A moment bootstrap for the infinite-U Hubbard model on the dice lattice at n = 4/9

Spin-½ electrons move on an infinite two-dimensional lattice with sites A, B and C in each cell, and the operators c are projected so that no site is doubly occupied. Each cell's bonds, with the far end's cell offset in brackets, are A–B, B–A(1,0), C–A(1,0), B–A(0,1), C–A(0,1), C–A(1,1). Coordination numbers are 6 for A, and 3 for B and C.

  H = −Σ_bonds t T_ij,

with T_ij = Σ_σ (c†_iσ c_jσ + h.c.) and n_i = n_i↑ + n_i↓. Here t = 1. There are n = 4/9 electrons per site, or 4/3 per cell, and e is the ground-state energy per site. Which families of operators raise the lower bound on e most?

Bounds on e are rounded outwards (lower ones down, upper ones up), and a tiny safety margin can shift even round values. Gaps and percentages come from the rounded bounds.

For any operators O_a, the matrix ⟨O_a† O_b⟩ is positive semidefinite. The expectation values (moments) of a ground state averaged over the symmetries of H obey this. So the least energy of all symmetric moments that do, and that have the given density, is a lower bound, which a sum of squares certifies. Sites are named by position, so B10 is site B of cell (1,0). The equations of motion
  [c↑(A11), H] = −[c↑(C00) + c↑(B01) + c↑(C01) + c↑(B10) + c↑(C10) + c↑(B11)] + 0.5 n(A11) [c↑(C00) + c↑(B01) + c↑(C01) + c↑(B10) + c↑(C10) + c↑(B11)] − (S(A11)·σ [c(C00) + c(B01) + c(C01) + c(B10) + c(C10) + c(B11)])↑,
  [c↑(B00), H] = −[c↑(A00) + c↑(A01) + c↑(A10)] + 0.5 n(B00) [c↑(A00) + c↑(A01) + c↑(A10)] − (S(B00)·σ [c(A00) + c(A01) + c(A10)])↑
suggest which O to try, with S_i the spin at i and σ the Pauli matrices.

Positive density matrices on single bonds, kept throughout, give e ≥ −1.8857. At that optimum the amplitudes g = ⟨c†_i↑ c_j↑⟩ around site A have Σg² = 6 × 0.2357² ≈ 0.333, above Pauli's limit ⟨n↑⟩(1 − ⟨n↑⟩) = 0.333 × 0.667 ≈ 0.222. Operators are taken from windows: those of radius 0 to 5, counted in bonds, around the site B00 hold 1, 4, 16, 25, 49 and 64 sites. Taking as O every c_i and c†_i in the largest window gives −1.0892. That optimum has Σg² = 6 × 0.136² ≈ 0.111. The site is empty, spin up or spin down with probabilities 0.412, 0.294 and 0.294, and Cauchy–Schwarz limits Σg² to 0.412 × 0.294 ≈ 0.121. With windows of radius 0, 1, 2, 3 and 5 this bound is −1.8857, −1.6901, −1.1655, −1.1212 and −1.0892.

Upper bounds come from trial states. Uncorrelated sites, filled at random, have energy 0. A Fermi sea with one fixed spin direction on each site (a net spin of 0.22 per site) gives e ≤ −0.7422. Separate strips holding 8/9 of the bonds, in matrix-product states of bond dimension 120, give e ≤ −0.7716. A gap is the distance from a lower bound to −0.7716, relative to the energy 0.7716 gained over the uncorrelated sites.

Each round now tries every remaining family and keeps the best. One-site operators fill the window of radius 3, and the others that of radius 2, which has 18 bonds. Here a pair i, j is a bond; a triple i, j, k is any three connected sites; l is two bonds from i; ñ_i = n_i − 2/3. Adjoints and all spin components are included. The 5-site ρ is the density matrix of the sites B00 C00 A01 B01 A10. A ground state also has ⟨[H, O]⟩ = 0, which is tried for number-conserving O of low degree whose equation needs no new moments. Trials above a size limit were skipped. Each entry is the rise of the rounded lower bound, in percent of the distance 0.3176 from −1.0892 to the upper bound, and 0 stands for anything under 0.05.
family | new moments at first | round 1 | round 2 | round 3 | round 4
{n_i, S_i, c†_i c_j} | 131 | 0 | 0.9 | 0 | 0
c_i c_j | 30 | 0 | 0.5 | 0 | 0
ñ_i c_j | 143 | 29.6 | 2.6 | kept | kept
S_i c_j | 184 | 46.2 | kept | kept | kept
S_i S_j | 40 | 0 | 0 | 0 | 0
ñ_i ñ_j c_k | 1303 | 0 | not tried | not tried | not tried
S_i c_l | 749 | 3.7 | 2.3 | not tried | not tried
5-site ρ | 492 | 0 | 1.1 | 0.4 | kept
⟨[H, O]⟩ = 0 | 0 | no equations | 0.2 | 0.2 | 0.3
Once S_i c_j is in, the gain from 5-site ρ grows from 0% to 1.1%. Once S_i c_j is in, the gain from {n_i, S_i, c†_i c_j} grows from 0% to 0.9%. Most of what ñ_i c_j offered in round 1 is also supplied by S_i c_j.

In the ladder each row adds to those above it. The last columns are some uncertified means at one optimum. Sums and limits use their unrounded values.
added | moments | largest matrix | seconds for this solve alone | lower bound | gap | T_ij | S_i·S_j | Σg² | its Cauchy–Schwarz limit
bonds only | 5 | 2 | <0.1 | −1.8857 | 144% | 0.943 | 0.000 | 0.333 | 0.111
c_i | 50 | 64 | 0.1 | −1.0892 | 41% | 0.545 | −0.029 | 0.111 | 0.121
S_i c_j | 234 | 100 | 0.5 | −0.9426 | 22% | 0.471 | −0.029 | 0.083 | 0.125
ñ_i c_j | 445 | 136 | 1 | −0.9344 | 21% | 0.467 | −0.016 | 0.082 | 0.125
5-site ρ | 847 | 136 | 2 | −0.9330 | 21% | 0.466 | −0.019 | 0.082 | 0.125
⟨[H, O]⟩ = 0 | 847 | 136 | 2 | −0.9322 | 21% | 0.466 | −0.018 | 0.081 | 0.125

From the bound −0.9322 after round 4, leaving out c_i costs 0.1982; S_i c_j costs 0.0534; ñ_i c_j costs 0.0067; 5-site ρ costs 0.0016; ⟨[H, O]⟩ = 0 costs 0.0008.

Result: −0.9322 ≤ e ≤ −0.7716, a gap of 21%. The best mean-field energy found, −0.7422, is too high by 0.0294 to 0.1900.